The spinless Salpeter equation for a particle of mass 1 in the Deutsch potential

In the continuum in three dimensions (ħ = c = 1), H = √(p² + 1) + V(r), with V = −1.5(1 − e^(−4r))/r. Bound the lowest level E for ℓ = 0, 1 and 3. Gaps are relative to the binding energy below 1.

Bounds are rounded outwards (lower ones down, upper ones up). Gaps and other percentages come from the printed numbers.

Two local substitutes for the root give lower bounds. One is Herbst's inequality, which in the sector ℓ is |p| ≥ C/r with C = 2Γ(ℓ/2 + 1)²/Γ(ℓ/2 + ½)². It's applied after √(p² + 1) ≥ s|p| + √(1 − s²) for any s in [0, 1]. The other uses that the square root is operator monotone: for any φ(r), 1 + p² ≥ M = 1 + φ′ + (2ℓ + 2)φ/r − φ², so H ≥ V + √M if M ≥ 0. From above, the root lies below each tangent (1 + p² + μ²)/(2μ), which gives a Schrödinger operator, and Ritz's method can take it exactly in momentum space. All bounds are proved in interval arithmetic. Brackets show the gap to the best bound on the other side.

For ℓ = 0, where the binding energy is about 1.23 (uncertified):
- With C = 2/π and s = 0.89, V + 0.89C/r ≥ −1.615, with its minimum at r ≈ 0.33, and the mass adds about 0.456, so E ≥ −1.16 (76%).
- φ = 5/(2 + r) gives M = 1 + 10/(r(2 + r)) − 30/(2 + r)² and E ≥ −0.56 (27%), tightest at r ≈ 0.57.
- φ = 6.5/(2 + r) − 0.65/(0.2 + r) gives M = 1 − 1.3/(r(0.2 + r)) + 13/(r(2 + r)) + 0.2275/(0.2 + r)² + 8.45/((0.2 + r)(2 + r)) − 48.75/(2 + r)² and E ≥ −0.319 (7.5%), tightest at r ≈ 0.46 and 1.1.
- The best φ solves a Klein–Gordon problem: a validated node count shows 1 + p² ≥ max(−0.29 − V, 0)², so E ≥ −0.290 (5.2%).
- The nonrelativistic tangent μ = 1 adds 1 to the level of p²/2 + V, at most −0.8506, so E ≤ 0.150 (36%).
- The tangent μ = 1.99 adds about 1.2463 to the level of p²/3.98 + V, at most −1.3149, so E ≤ −0.068 (18%).
- The radial function e^(−2.1r) has ⟨V⟩ = −3906/1681 ≈ −2.3236 and ⟨p²⟩ = 4.41, so Jensen's inequality would put its kinetic term below 2.3260. Its momentum density, ∝ p²/(p² + 4.41)⁴, gives about 2.1020, so E ≤ −0.221 (5.6%).
- Polynomials of 4, 6 and 8 terms times e^(−3r) give E ≤ −0.22574, −0.22633 and −0.22635 (1.7 s).
So −0.290 ≤ E ≤ −0.22635, a gap of 5.2%. The last Ritz step gained under 0.1% of that.

For ℓ = 1, where the binding energy is about 0.381 (uncertified):
- With C = π/2 and s = 0.86, V + 0.86C/r ≥ −0.1218, with its minimum at r ≈ 0.97, and the mass adds about 0.5103, so E ≥ 0.388 (61%).
- φ = 8/(5 + r) gives M = 1 + 32/(r(5 + r)) − 72/(5 + r)² and E ≥ 0.594 (6.6%), tightest at r ≈ 0.64 and 2.5.
- φ = 7.9/(5 + r) − 18r e^(−10r) gives M = 1 + 31.6/(r(5 + r)) − 70.31/(5 + r)² − 90e^(−10r) + 180r e^(−10r) + 284.4r e^(−10r)/(5 + r) − 324r²e^(−20r) and E ≥ 0.597 (5.8%), tightest at r ≈ 0.73 and 2.4.
- The best φ gives E ≥ 0.6096 (2.5%).
- The nonrelativistic tangent μ = 1 adds 1 to the level of p²/2 + V, at most −0.27839, so E ≤ 0.7217 (29%).
- The tangent μ = 1.44 adds about 1.06722 to the level of p²/2.88 + V, at most −0.39439, so E ≤ 0.6729 (17%).
- The radial function r e^(−1.3r) has ⟨V⟩ = −376142/395307 ≈ −0.951519 and ⟨p²⟩ = 1.69, so Jensen's inequality would put its kinetic term below 1.64013. Its momentum density, ∝ p⁴/(p² + 1.69)⁶, gives about 1.579223, so E ≤ 0.6278 (4.8%).
- Polynomials of 4, 6 and 8 terms times r e^(−2r) give E ≤ 0.62172, 0.61937 and 0.61921 (1.7 s).
So 0.6096 ≤ E ≤ 0.61921, a gap of 2.5%. The last Ritz step gained 1.7% of that.

For ℓ = 3, where the binding energy is about 0.0746 (uncertified):
- With C = 9π/8 and s = 0.43, V + 0.43C/r ≥ 0, with its minimum at r → ∞, and the mass adds about 0.90283, so E ≥ 0.9028 (30%).
- φ = 8/(10 + r) gives M = 1 + 64/(r(10 + r)) − 72/(10 + r)² and E ≥ 0.9172 (11%), tightest at r ≈ 9.1.
- φ = 11/(10 + r) − 1.49r/(4 + r²) gives M = 1 + 88/(r(10 + r)) − 13.41/(4 + r²) − 132/(10 + r)² + 32.78r/((10 + r)(4 + r²)) + 0.7599r²/(4 + r²)² and E ≥ 0.9203 (6.9%), tightest at r ≈ 9.9.
- The best φ gives E ≥ 0.925388 (0.065%).
- The nonrelativistic tangent μ = 1 adds 1 to the level of p²/2 + V, at most −0.0703124, so E ≤ 0.929688 (5.8%).
- The tangent μ = 1.079 adds about 1.0028920 to the level of p²/2.158 + V, at most −0.0758670, so E ≤ 0.927025 (2.2%).
- The radial function r³ e^(−0.42r) has ⟨V⟩ ≈ −0.1574999 and ⟨p²⟩ = 0.1764, so Jensen's inequality would put its kinetic term below 1.0846198. Its momentum density, ∝ p⁸/(p² + 0.1764)¹⁰, gives about 1.0830832, so E ≤ 0.925584 (0.26%).
- Polynomials of 4, 6 and 8 terms times r³ e^(−0.6r) give E ≤ 0.9255251, 0.9254389 and 0.9254367 (1.5 s).
So 0.925388 ≤ E ≤ 0.9254367, a gap of 0.065%. The last Ritz step gained 4.5% of that.

The step from ℓ = 0 to ℓ = 1 is therefore between 0.835 and 0.910.